Ground-state bootstrap of a double well coupled to two harmonic modes

On the whole of ℝ³, with ħ = 1, H = ½(p_x² + p_y² + p_z²) + V and
  V = (x² − 1)² + 2(y − x²)² + 3(z − x²)².
Bound the ground energy E₀ on both sides.

Bounds, including derived ones, are rounded outwards (lower ones down, upper ones up). Widths, growth factors and percentages come from the printed numbers, and keep two significant digits.

Expanded, V = 6x⁴ − 4x²y − 6x²z − 2x² + 2y² + 3z² + 1. The ground state is invariant under x → −x. The partial derivatives of V are
  V_x = 24x³ − 8xy − 12xz − 4x
  V_y = −4x² + 4y
  V_z = −6x² + 6z
Stationarity, ⟨[H, O]⟩ = 0, gives
  O = xp_x: ⟨p_x²⟩ = 24⟨x⁴⟩ − 8⟨x²y⟩ − 12⟨x²z⟩ − 4⟨x²⟩
  O = yp_y: ⟨p_y²⟩ = −4⟨x²y⟩ + 4⟨y²⟩
  O = zp_z: ⟨p_z²⟩ = −6⟨x²z⟩ + 6⟨z²⟩
  O = p_y: −4⟨x²⟩ + 4⟨y⟩ = 0
  O = p_z: −6⟨x²⟩ + 6⟨z⟩ = 0
So E₀ = ⟨ε⟩, with ε = 18x⁴ − 10x²y − 15x²z − 4x² + 4y² + 6z² + 1.

Every state has ⟨O†O⟩ ≥ 0, and the ground state also has ⟨O†[H, O]⟩ ≥ 0, as O cannot lower its energy. For O = ∂_x + W, with a polynomial W, these are ⟨P⟩ ≥ 0 and ⟨N⟩ ≥ 0, where
  P = xV_x + W² − W_x, N = ½V_xx − 2WV_x + 0.5|∇W|², and likewise in the other variables.

From below:
  O = ∂_x + 0.5x: P₁ = 24x⁴ − 8x²y − 12x²z − 3.75x² − 0.5
  O = ∂_y + 2y − 2x²: P₂ = 4x⁴ − 12x²y + 8y² − 2
  O = ∂_z + 2.4z − 2.5x²: P₃ = 6.25x⁴ − 18x²z + 11.76z² − 2.4
  ε − 0.5P₁ − 0.5P₂ − 0.5P₃ = 0.875x⁴ − 2.125x² + 0.12z² + 3.45
This equals 2.1 + 0.12z² + vᵀGv, where the positive pivots of G's Gaussian elimination show that it is a sum of squares:
  v = (x², 1), G = [0.875, −1.0625; −1.0625, 1.35], pivots ≈ 0.88, 0.060
Hence E₀ ≥ 2.1.

From above:
  O = ∂_x + 9.2x: N₄ = −441.6x⁴ + 147.2x²y + 220.8x²z + 109.6x² − 4y − 6z + 40.32
  O = ∂_y + 2y: N₅ = 16x²y − 16y² + 4
  O = ∂_z + 2.4z: N₆ = 28.8x²z − 28.8z² + 5.88
  −ε − 0.0412N₄ − 0.253N₅ − 0.211N₆ − 0.033V_y − 0.033V_z = 0.19392x⁴ − 0.11264x²y − 0.17376x²z − 0.18552x² + 0.048y² + 0.0768z² + 0.0328y + 0.0492z − 4.913864
This equals −5.04 + vᵀGv:
  v = (z, y, x², 1), G = [0.0768, 0, −0.08688, 0.0246; 0, 0.048, −0.05632, 0.0164; −0.08688, −0.05632, 0.19392, −0.09276; 0.0246, 0.0164, −0.09276, 0.126136], pivots ≈ 0.077, 0.048, 0.030, 0.042
Hence E₀ ≤ 5.04.

Give weight 1 to x and weight 2 to y, z and each momentum. Both conditions, for all O up to a total weight, and stationarity, for products of two such O, form a semidefinite program in the moments. Its least and greatest ⟨H⟩ bound E₀, and its duals are checked exactly. The width between the bounds is relative to the zero-point energy, E₀ − min V ≈ 3.73.

constraints | free moments | lower | upper | width | seconds
⟨V⟩ with position moments only | 9 | 0 | none | — | 0.02
weight 2, without ⟨O†[H, O]⟩ ≥ 0 | 6 | 2.34 | none | — | 0.02
weight 2 (8 operators) | 6 | 2.34 | 4.97 | 0.71 | 0.04
weight 3 (14 operators) | 15 | 3.706 | 4.04 | 0.090 | 0.07
weight 4 (35 operators) | 31 | 3.72636 | 3.7288 | 6.5×10⁻⁴ | 0.3
weight 5 (56 operators) | 69 | 3.726964 | 3.7269851 | 5.7×10⁻⁶ | 1
weight 6 (112 operators) | 107 | 3.72697689 | 3.72697692 | 8.0×10⁻⁹ | 12

Trial states give E₀ ≤ 3.89 (Hartree product) and E₀ ≤ 3.7269795 (24 oscillator states a variable). The bootstrap's upper bound passes the first at weight 4.

With constraints left out at weight 4, each bound's distance from the opposite end of the best interval, [3.72697689, 3.72697692], grows by the factor in brackets:

restriction | lower | upper
momenta appear in no product | 3.62 (×170) | 4.79 (×580)
⟨O†O⟩ only without momenta | 3.32 (×660) | 3.770 (×24)
⟨O†[H, O]⟩ ≥ 0 only to weight 3, stationarity kept | 3.7175 (×15) | 4.02 (×160)
⟨O†O⟩ only to weight 3 | 3.7201 (×11) | 3.742 (×8.2)
no O of weight 4 acts on x | 3.708 (×31) | 3.99 (×140)

The same constraints bound other means. The further columns are uncertified.

mean of | certified at weight 4 | a loose optimum at weight 2, without ⟨O†[H, O]⟩ ≥ 0 | Hartree product state
y | [0.2968, 0.2981] | 1.06 | 0.24
z | [0.2968, 0.2981] | 1.06 | 0.24
x² | [0.2968, 0.2981] | 1.056 | 0.24
y² | [0.36903, 0.36982] | 1.37 | 0.31
z² | [0.32797, 0.32874] | 1.32 | 0.26
x²y² | [0.14788, 0.14886] | not fixed | 0.073
yz | [0.12124, 0.12202] | 1.12 | 0.056
x²z² | [0.14169, 0.14265] | not fixed | 0.062
x⁴ | [0.2140, 0.2152] | 1.115 | 0.14

The loose optimum has ⟨x⁴⟩/⟨x²⟩² = 1.00, as if |x| took a single value, while the true ratio is in [2.408, 2.443]. The covariance of x² and y² is in [0.0376, 0.0394], so they are correlated. A Gaussian with variances 0.2, 0.25 and 0.2, centred at (0, 0.2, 0.2), gives E₀ ≤ 3.970, above the best upper bound by 6.5% of the zero-point energy.